Seven quantum particles joined as a network of 12 bonds: bounds from springs

Seven distinguishable particles of mass 1, except that number 4 has mass 2, move in the two-dimensional continuum at zero total momentum. They are bonded along 12, 13, 14, 17, 23, 24, 25, 26, 34, 35, 36, 46, and H = Σpᵢ²/2mᵢ + Σ_bonds v(r), with ħ = 1. Bound the ground-state energy E for v = −1/√r and v = r.

Bounds are rounded outwards (lower ones down, upper ones up), and the constants in their formulas in the safe direction. Percentages come from the printed numbers.

If the kinetic energy is at least Σap², with each p conjugate to its bond, then E is at least the sum of the lowest levels e(a) of ap² + v. The naive split divides each particle's 1/2m equally among its bonds. Any springs kr²/2 on the bonds give a split that wastes nothing: if their ground state has ⟨r²⟩ = D on a bond, then a = kD²/2 and p = Σₗ⟨rₗ·r⟩pₗ/⟨r²⟩ (optimized Hall–Post). In the tables D, a and e are rounded down in turn, and sums count each bond of a row. For k = 1 the normal modes' z = ω² solve (z − 4)(z − 6)(2z⁴ − 24z³ + 92z² − 133z + 60) = 0, and are 0.839, 1.83, 3.19, 4, 6, 6.15, so Σω = ΣD ≈ 10.98.
bonds | naive a | D | a
12, 13 | 1/8 + 1/10 = 9/40 | 0.90530 | 0.40978
14 | 1/8 + 1/16 = 3/16 | 0.80364 | 0.32291
17 | 1/8 + 1/2 = 5/8 | 1.29963 | 0.84451
23 | 1/10 + 1/10 = 1/5 | 0.81649 | 0.33332
24, 34 | 1/10 + 1/16 = 13/80 | 0.73875 | 0.27287
25, 35 | 1/10 + 1/4 = 7/20 | 1.03819 | 0.53891
26, 36 | 1/10 + 1/6 = 4/15 | 0.93194 | 0.43425
46 | 1/16 + 1/6 = 11/48 | 0.83307 | 0.34700

For v = −1/√r, scaling gives e(a) ≥ −0.645655/a^(1/3). The best springs obey k ∝ 1/D^(5/4), solved by iteration (0.06 s) and rounded.
bond | naive e | e at k = 1 | tuned k | D | a | e
12 (×2) | −1.062 | −0.8693 | 0.7 | 1.0669 | 0.3983 | −0.8776
14 | −1.129 | −0.9412 | 0.85 | 0.9086 | 0.3508 | −0.9155
17 | −0.756 | −0.6831 | 0.23 | 2.5809 | 0.7660 | −0.7057
23 | −1.105 | −0.9313 | 0.81 | 0.9438 | 0.3607 | −0.9071
24 (×2) | −1.184 | −0.9955 | 1 | 0.8001 | 0.3200 | −0.9440
25 (×2) | −0.917 | −0.7935 | 0.49 | 1.4172 | 0.4920 | −0.8179
26 (×2) | −1.004 | −0.8527 | 0.68 | 1.0925 | 0.4058 | −0.8721
46 | −1.056 | −0.9189 | 0.82 | 0.9355 | 0.3588 | −0.9087
Summing over bonds gives E ≥ −12.380 (naive), −10.4965 (k = 1) and −10.4602 (tuned k). Parabolas α + 0.331 kr²/2 that touch v lie above it, so envelope theory gives Σα + Σω ≤ −12.754 + 8.867 × √0.331, and E ≤ −7.652. A Gaussian with variances sD has ⟨H⟩ ≤ 2.2166/s − 12.073/s^(1/4), so E ≤ −10.036 at s = 0.663. Write it as exp(−ρ²/4s). Any function of this hyperradius ρ sees at most −0.73887∇² − 21.868/√ρ in 12 dimensions, the operator that reproduces those terms, so E ≤ −10.117.
Thus −10.4602 ≤ E ≤ −10.117. Relative to the best upper bound, the three splits fall short by 22%, 3.8% and 3.4%, and the envelope misses by 24%. Tuning the springs closes 10% of the gap left at k = 1.

For v = r, scaling gives e(a) ≥ 1.73721 a^(1/3). The best springs obey k ∝ 1/√D, solved by iteration (0.06 s) and rounded.
bond | naive e | e at k = 1 | tuned k | D | a | e
12 (×2) | 1.056 | 1.29033 | 0.89 | 0.95433 | 0.40528 | 1.28559
14 | 0.994 | 1.19182 | 0.95 | 0.83509 | 0.33125 | 1.20199
17 | 1.485 | 1.64205 | 0.7 | 1.53723 | 0.82707 | 1.63067
23 | 1.015 | 1.20449 | 0.94 | 0.85513 | 0.34368 | 1.21685
24 (×2) | 0.947 | 1.12677 | 1 | 0.75805 | 0.28731 | 1.14631
25 (×2) | 1.224 | 1.41370 | 0.82 | 1.13291 | 0.52622 | 1.40251
26 (×2) | 1.118 | 1.31552 | 0.88 | 0.98196 | 0.42426 | 1.30535
46 | 1.063 | 1.22075 | 0.94 | 0.86464 | 0.35137 | 1.22585
Summing over bonds gives E ≥ 13.247 (naive), 15.55175 (k = 1) and 15.55488 (tuned k). Parabolas α + 1.2 kr²/2 that touch v lie above it, so envelope theory gives Σα + Σω ≤ 5.654 + 10.288 × √1.2, and E ≤ 16.924. A Gaussian with variances sD has ⟨H⟩ ≤ 2.5718/s + 14.807 √s, so E ≤ 15.614 at s = 0.494. Functions of its hyperradius see at most −0.85727∇² + 4.3643 ρ in 12 dimensions, so E ≤ 15.600.
Thus 15.55488 ≤ E ≤ 15.600. Relative to the best upper bound, the three splits fall short by 15%, 0.31% and 0.29%, and the envelope misses by 8.5%. Tuning the springs closes 6% of the gap left at k = 1.